Casimir bounds for Cr₅ as a bow tie

All 5 sites are Cr³⁺ (s = 3/2). H = Σ J Sᵢ·Sⱼ over 6 bonds (model values, cm⁻¹):
J = 16 on 1–2, 1–3, 1–4, 1–5, 2–3, 4–5
Bound E₀, the lowest of its 1024 energies, by splitting H into solvable pieces.

Bounds are rounded outwards (lower ones down, upper ones up). Gaps, the slack and its shares come from the printed numbers.

If H is a sum of pieces, E₀ is at least the sum of their lowest eigenvalues. S(A) sums the spins on the sites A, so S(A)² = Σ s(s+1) + 2Σ Sᵢ·Sⱼ. Two such spins of sizes a and b, coupled to c (written a ⊗ b → c), have S(A)·S(B) = [c(c+1) − a(a+1) − b(b+1)]/2. Images are under the 8 symmetries generated by (4 5), (2 3) and (2 4)(3 5).

Minimizing each bond, E₀ ≥ −6×16×(3/2)×(3/2 + 1) = −360. That would need S₁·S(2,3,4,5) = −4×3.75 = −15, below its minimum −10.5.

A star is a site with some of its neighbours. A linear program shares the couplings among stars:
  8 S₁·S(2,3,4,5) ≥ −8×(3/2)×(6 + 1) = −84
  8 S₂·S(1,3) ≥ −8×(3/2)×(3 + 1) = −48; likewise S₃·S(1,2), S₄·S(1,5) and S₅·S(1,4)
Pairs in several pieces get their full J: 2×8 = 16 on 1–2, 2–3 (and pairs equivalent by symmetry). So E₀ ≥ −84 − 4×48 = −276. No weights do better: ⟨Sᵢ·Sⱼ⟩ = −2.625 on 1–2, 1–3, 1–4, 1–5; −3.375 on 2–3, 4–5 obeys all such inequalities at this energy. But it makes S(1,2,3)² = 11.25 + 2×(−2×2.625 − 3.375) = −6, below its minimum 0.75.

Adding triangles:
  8 S(1,2,3)² ≥ 8×(1/2)×(3/2) = 6; likewise S(1,4,5)²
Subtract the squares' s(s+1) terms, 48×3.75 = 180. So E₀ ≥ 2×6 − 180 = −168.

S(A)², S(B)² and S(A)·S(B) commute, so mixed pieces are solvable too, bonded or not:
  14.9 S₁·S(2,3,4,5) + 3.8 S(2,3,4,5)² is least at 3/2 ⊗ 2 → 1/2: 14.9×(−4.5) + 3.8×6 = −44.25
  −7.6 S(2,3)·S(4,5) + 2.85 S(2,3)² + 2.85 S(4,5)² is least at 3 ⊗ 3 → 6: −7.6×9 + 2.85×12 + 2.85×12 = 0
  1.1 S₁·S(2,3) + 1.35 S(2,3)² is least at 3/2 ⊗ 1 → 1/2: 1.1×(−2.5) + 1.35×2 = −0.05 [2 images]
Pairs in several pieces get their full J: 14.9 + 1.1 = 16 on 1–2; 7.6 + 5.7 + 2.7 = 16 on 2–3; 7.6 − 7.6 = 0 on 2–4 (and pairs equivalent by symmetry). Subtract the squares' s(s+1) terms, 32×3.75 = 120. So E₀ ≥ −44.25 − 2×0.05 − 120 = −164.35.

Any state's mean energy bounds E₀ from above. A collinear state with 2, 4 down frustrates 1–3, 1–5 and gives −4×36 + 2×36 = −72. In a coupled state Sᵢ acts as gᵢS(A) (projection theorem), with g = 1 at first. Joining A to B adds the energy K times the product S(A)·S(B), where K = Σ J gᵢgⱼ over the bonds between them:
  S₄ with S₅, 3/2 ⊗ 3/2 → 1: product (2 − 3.75 − 3.75)/2 = −2.75, K = 16, energy −44; g scales by 1/2 and 1/2.
  S₂ with S₃, 3/2 ⊗ 3/2 → 1: product (2 − 3.75 − 3.75)/2 = −2.75, K = 16, energy −44; g scales by 1/2 and 1/2.
  S(2,3) with S(4,5), 1 ⊗ 1 → 2: product (6 − 2 − 2)/2 = 1, K = 0, energy 0; g scales by 1/2 and 1/2.
  S₁ with S(2,3,4,5), 3/2 ⊗ 2 → 1/2: product (0.75 − 3.75 − 6)/2 = −4.5, K = 4×16×(1/4) = 16, energy −72.
So E₀ ≤ −2×44 − 72 = −160, with S = 1/2.

method | certified E₀ | relative gap to −160.00
6 bonds | ≥ −360.00 | 125%
+ 15 stars | ≥ −276.00 | 73%
+ 2 triangles | ≥ −168.00 | 5.0%
4 pieces as above | ≥ −164.35 | 2.7%
best mixed pieces found (<0.1 s) | ≥ −164.31 | 2.7%
SDP, ⟨O†O⟩ ≥ 0 for O linear in the spins (3 moments, <0.1 s) | ≥ −180.01 | 13%
SDP, O quadratic (16 moments, <0.1 s) | ≥ −160.89 | 0.56%
collinear | ≤ −72.00 | 55%
coupled | ≤ −160.00 | 0
diagonalization (blocks ≤ 36, <0.1 s) | −160.0001 to −159.9999 | <0.001%

Uncertified ⟨Sᵢ·Sⱼ⟩, averaged over images, in the ground state (coupled state in brackets): −1.12 (−1.13) on 1–2, −2.75 (−2.75) on 2–3. The last split's slack, −160 + 164.35 = 4.35, divides among its pieces by how far their means in that state (from unrounded correlations) exceed their minima:
piece | mean | minimum | share with images
−7.6 S(2,3)·S(4,5) + 2.85 S(2,3)² + 2.85 S(4,5)² | 3.8 | 0 | 87%
1.1 S₁·S(2,3) + 1.35 S(2,3)² | 0.225 | −0.05 | 13%
14.9 S₁·S(2,3,4,5) + 3.8 S(2,3,4,5)² | −44.25 | −44.25 | 0%

Diagonalization finds S = 1/2 for the ground state. It puts other total spins, led by 3/2, above −152.01, so at least 7.99 cm⁻¹ higher.